Bose–Bose mixture on the honeycomb lattice at filling 1/2 + 1/2

Each site of the infinite honeycomb lattice holds any number of bosons a and b, with n = n_a + n_b. A site has 3 neighbours.
H = −Σ_⟨ij⟩ K_ij + Σ u_i, with K_ij = a_i†a_j + b_i†b_j + h.c. and u = n_a(n_a − 1) + n_b(n_b − 1) + 3n_a n_b.
Bound e, the lowest energy per site at mean density ⟨n_a⟩ = 1/2 and ⟨n_b⟩ = 1/2.

Bounds and percentage ranges are rounded outwards (lower ends down, upper ends up). Gaps and other percentages come from the printed numbers.

Anderson's bound writes H as a sum of overlapping cluster Hamiltonians h, each at least its lowest level. A chemical potential handles the density: replacing u by v = u + 1.2n shifts e by 1.2. Each h conserves N = Σ n, so small N can be diagonalized (levels at or near the minimum are rounded down, to certified floors). For the tail of large N, h is bounded by a sum of one-site floors, since ±K_ij ≤ n_i + n_j, and minimizing over the composition gives u ≥ n² − n.
A bond has h = −K₁₂ + (1/3)(v₁ + v₂). On |a, b⟩, |ab, 0⟩ (symmetrized) it is [0.8, −2; −2, 1.8]. For N = 0…4 the lowest levels, with their (N_a, N_b), are 0, −0.6 (1, 0), −0.8943 (2, 0), −0.87 (3, 0), −0.524 (4, 0). For whole n the floor is (1/3)n² − (14/15)n ≥ 0.7n − 29/15 on each end, so h ≥ 0.7N − 58/15, which is at least −0.3667 from N = 5 on. So e ≥ −1.2 + 3/2 × (−0.8943) ≥ −2.542.

For the star of bonds around a site, let h be 0.61u + 0.67n at the centre, plus the mean of 0.39u + 0.98n − 1.5K over its 3 neighbours. For N = 0…8 the lowest levels, with their (N_a, N_b), are 0, −0.385 (1, 0), −0.603 (2, 0), −0.705 (3, 0), −0.7066 (4, 0), −0.615 (5, 0), −0.434 (6, 0), −0.165 (7, 0), 0.19 (8, 0). For whole n the floor is 0.61n² − 1.44n ≥ 0.3n − 1.13 on the centre and 0.13n² − (91/300)n ≥ 0.3n − 103/150 on each of 3 tips, so h ≥ 0.3N − 3.19, which is at least −0.49 from N = 9 on. The stars add up to H with u replaced by u + 1.65n, so e ≥ −1.65 − 0.7066 ≥ −2.357.

Trial states bound e from above. The best Gutzwiller product of one-site states that was found without phase separation has probabilities P(0), P(1), … ≈ 0.277, 0.484, 0.204, 0.032, 0.003, <0.001, … with |⟨a⟩| = 0.68 and |⟨b⟩| = 0.68. From its unrounded amplitudes, on-site energy 0.7683 and hopping −2.8128 give e ≤ −2.044. Products of clusters of 2 sites, holding 1/3 of the bonds, give −2.059. Separating the species, each at density 1, in a cluster product, gives 1/2 × (−2.212) + 1/2 × (−2.212), or e ≤ −2.212.

In the table, a cluster's bonds first have equal weights within a class, each with its share of its ends. Then each u, n_a, n_b and bond gets its own weight. The chemical potential is optimized for every entry. Sectors up to the listed N are certified one by one, on symmetric states, which hold the lowest level by Perron–Frobenius. Gaps from the reweighted bounds to −2.212 are relative to T = 2.87, the size of the hopping energy in the phase-separated state.
clusters | sites | N ≤ | states in the largest sector | e ≥ (equal) | e ≥ (reweighted) | gap | seconds
bonds | 2 | 18 | 50 | −2.542 | −2.542 | 11% | 0.5
pairs of adjacent bonds | 3 | 8 | 117 | −2.420 | −2.416 | 7.1% | 0.4
stars | 4 | 10 | 596 | −2.360 | −2.357 | 5.1% | 1

Once averaged over the lattice's symmetries, a state has the same ⟨n⟩, ⟨u⟩ and ⟨K⟩ throughout each class, and reweighting exploits that. The optimum of the equally weighted stars has these uncertified averages:
part | averages | its best share of the class's u or K
α: 1 site of degree 3 | ⟨n⟩ = 1.00, ⟨u⟩ = 0.582 | 0.61
β: 3 sites of degree 1 | ⟨n⟩ = 1.00, ⟨u⟩ = 0.528 | 0.39
3 bonds α–β | ⟨K⟩ = 1.94 | 1.00
After reweighting, ⟨u⟩ = 0.559 on sites and ⟨K⟩ = 1.94 on bonds. Leaving the weights of n or of u unoptimized gives −2.358 or −2.360. With all weights free, also making equivalent sites agree on every P(n) up to n = 4 adds nothing visible. At the reweighted optimum (−2.357) the 4-site cluster has N = 4. Thus −2.357 ≤ e ≤ −2.212, and the Gutzwiller bound is too high by 5.8% to 11% of T.

With the hopping scaled by s, using reweighted stars:
s | e ≥ | Gutzwiller e ≤
1/4 | −0.290 | −0.131
1/2 | −0.930 | −0.693
3/4 | −1.634 | −1.351
5/4 | −3.090 | −2.754
3/2 | −3.827 | −3.474
2 | −5.311 | −4.933
As e is concave in s, the true hopping energy at s = 1 is at least (−5.311 + 2.212)/1 = −3.099 and at most (−2.212 + 0.93)/0.5 = −2.564.